A local energy with a node for a sum of exponentials

(a) A particle in three dimensions has H = −∇² + V with V = −12e^(−r) − 2e^(−3r) (ħ²/2m = 1). E₀ < E₁ < … are its levels among s states. Bound the excited level E₁.
(b) As in (a), with V = −12e^(−r) − 16e^(−3r).

Bounds are rounded outwards (lower ones down, upper ones up). Gaps and percentages come from the rounded numbers as printed.

(a) On u = rψ, with u(0) = 0, H acts as −u″ + Vu. Put z = 1 − e^(−r) ∈ (0, 1), so that z′ = 1 − z and V = −14 + 18z − 6z² + 2z³.

Let ξ = P exp(−∫W dr) have one node. States that vanish at ξ's node form a subspace of codimension one, on which Barta's argument works on each side, so E₁ ≥ inf U with U = Hξ/ξ = V + W′ − W² + (2WP′ − P″)/P. W is chosen to cancel the pole, and primes mean d/dr.

Take P = z − 2/3 and W = −1/z − 1/6 + 7z/4. Then
  2WP′ − P″ = −2/z + 8/3 + 17z/6 − 7z²/2 = (3/z + 1/2 − 7z/2)(z − 2/3)
  V + W′ − W² = −4/(3z) − 79/9 + 101z/6 − 145z²/16 + 2z³
  U = 5/(3z) − 149/18 + 40z/3 − 145z²/16 + 2z³
  z(U + 49/144) = 5/3 − 127z/16 + 40z²/3 − 145z³/16 + 2z⁴ = (1 − z)[(z − 1/2)²(1031/432 − 2z) + (289/108)(z − 43/68)²] ≥ 0
so E₁ ≥ −49/144 > −0.341.

Upper bound. The eigenvalues of H on any two-dimensional subspace, its Ritz values, lie above E₀ and E₁ in turn. Take φ = z e^(−r/4) and the orthogonal χ = (z − 6/7)φ. Matrix elements are taken as (g, Hh) = ∫(g′h′ + Vgh). Averaging over the normalized φ², ⟨zⁿ⁺¹⟩/⟨zⁿ⟩ = 2(n + 3)/(2n + 7), so ⟨1/z²⟩ = 15/8, ⟨1/z⟩ = 5/4, ⟨z⟩ = 6/7, ⟨z²⟩ = 16/21, ⟨z³⟩ = 160/231, ⟨z⁴⟩ = 640/1001 and ⟨z⁵⟩ = 256/429. Then
  (φ, Hφ) = ⟨1/z² − 5/(2z) − 199/16 + 18z − 6z² + 2z³⟩ = 15/8 − 25/8 − 199/16 + 108/7 − 32/7 + 320/231 = −763/528
  (φ, Hχ) = ⟨−6/(7z²) + 29/(7z) + 331/56 − 2981z/112 + 162z²/7 − 54z³/7 + 2z⁴⟩ = −45/28 + 145/28 + 331/56 − 8943/392 + 864/49 − 2880/539 + 1280/1001 = 947/4004
  (χ, Hχ) = ⟨36/(49z²) − 258/(49z) + 589/196 + 4587z/196 − 34655z²/784 + 1458z³/49 − 66z⁴/7 + 2z⁵⟩ = 135/98 − 645/98 + 589/196 + 13761/686 − 34655/1029 + 77760/3773 − 3840/637 + 512/429 = −3593/84084
  ‖χ‖² = ⟨36/49 − 12z/7 + z²⟩ = 36/49 − 72/49 + 16/21 = 4/147
The Ritz values solve (E + 763/528)(E + 3593/2288) = 2690427/1308736, so E₀ ≤ −10349/6864 − √((215/3432)² + 2690427/1308736) < −2.942 and E₁ ≤ −10349/6864 + √((215/3432)² + 2690427/1308736) < −0.072.

So −0.341 ≤ E₁ ≤ −0.072, a gap of 9.1% of the spacing E₁ − E₀ (2.95). Numerically (uncertified) E₁ ≈ −0.2562. On the same scale the lower bound misses it by 2.9%, and the upper by 6.2%.

(b) Put z = 1 − e^(−r) ∈ (0, 1), so that z′ = 1 − z and V = −28 + 60z − 48z² + 16z³.

Take P = z − 11/20 and W = 2z − 22/(25z). Then
  2WP′ − P″ = −44/(25z) + 69/25 + 3z − 4z² = (16/(5z) + 4/5 − 4z)(z − 11/20)
  V + W′ − W² = 66/(625z²) − 22/(25z) − 562/25 + 58z − 52z² + 16z³
  U = 66/(625z²) + 58/(25z) − 542/25 + 54z − 52z² + 16z³
  z²(U + 32/25) = 66/625 + 58z/25 − 102z²/5 + 54z³ − 52z⁴ + 16z⁵ = (1 − z)[(z − 1/3)²[z(76/3 − 16z) + 2/3] + 4/675 + 4z/135] + 16/625 ≥ 0
so E₁ ≥ −32/25 = −1.28.

Upper bound. Take φ = z e^(−r/2) and the orthogonal χ = (z − 3/4)φ. Averaging over the normalized φ², ⟨zⁿ⁺¹⟩/⟨zⁿ⟩ = (n + 3)/(n + 4), so ⟨1/z²⟩ = 3, ⟨1/z⟩ = 3/2, ⟨z⟩ = 3/4, ⟨z²⟩ = 3/5, ⟨z³⟩ = 1/2, ⟨z⁴⟩ = 3/7 and ⟨z⁵⟩ = 3/8. Then
  (φ, Hφ) = ⟨1/z² − 3/z − 103/4 + 60z − 48z² + 16z³⟩ = 3 − 9/2 − 103/4 + 45 − 144/5 + 8 = −61/20
  (φ, Hχ) = ⟨−3/(4z²) + 17/(4z) + 221/16 − 277z/4 + 96z² − 60z³ + 16z⁴⟩ = −9/4 + 51/8 + 221/16 − 831/16 + 288/5 − 30 + 48/7 = 16/35
  (χ, Hχ) = ⟨9/(16z²) − 75/(16z) − 143/64 + 481z/8 − 555z²/4 + 141z³ − 72z⁴ + 16z⁵⟩ = 27/16 − 225/32 − 143/64 + 1443/32 − 333/4 + 141/2 − 216/7 + 6 = −41/448
  ‖χ‖² = ⟨9/16 − 3z/2 + z²⟩ = 9/16 − 9/8 + 3/5 = 3/80
The Ritz values solve (E + 61/20)(E + 205/84) = 4096/735, so E₀ ≤ −1153/420 − √((32/105)² + 4096/735) < −5.12 and E₁ ≤ −1153/420 + √((32/105)² + 4096/735) < −0.36.

So −1.28 ≤ E₁ ≤ −0.36, a gap of 19% of the spacing E₁ − E₀ (4.74). Numerically (uncertified) E₁ ≈ −0.569. On the same scale the lower bound misses it by 15%, and the upper by 4.4%.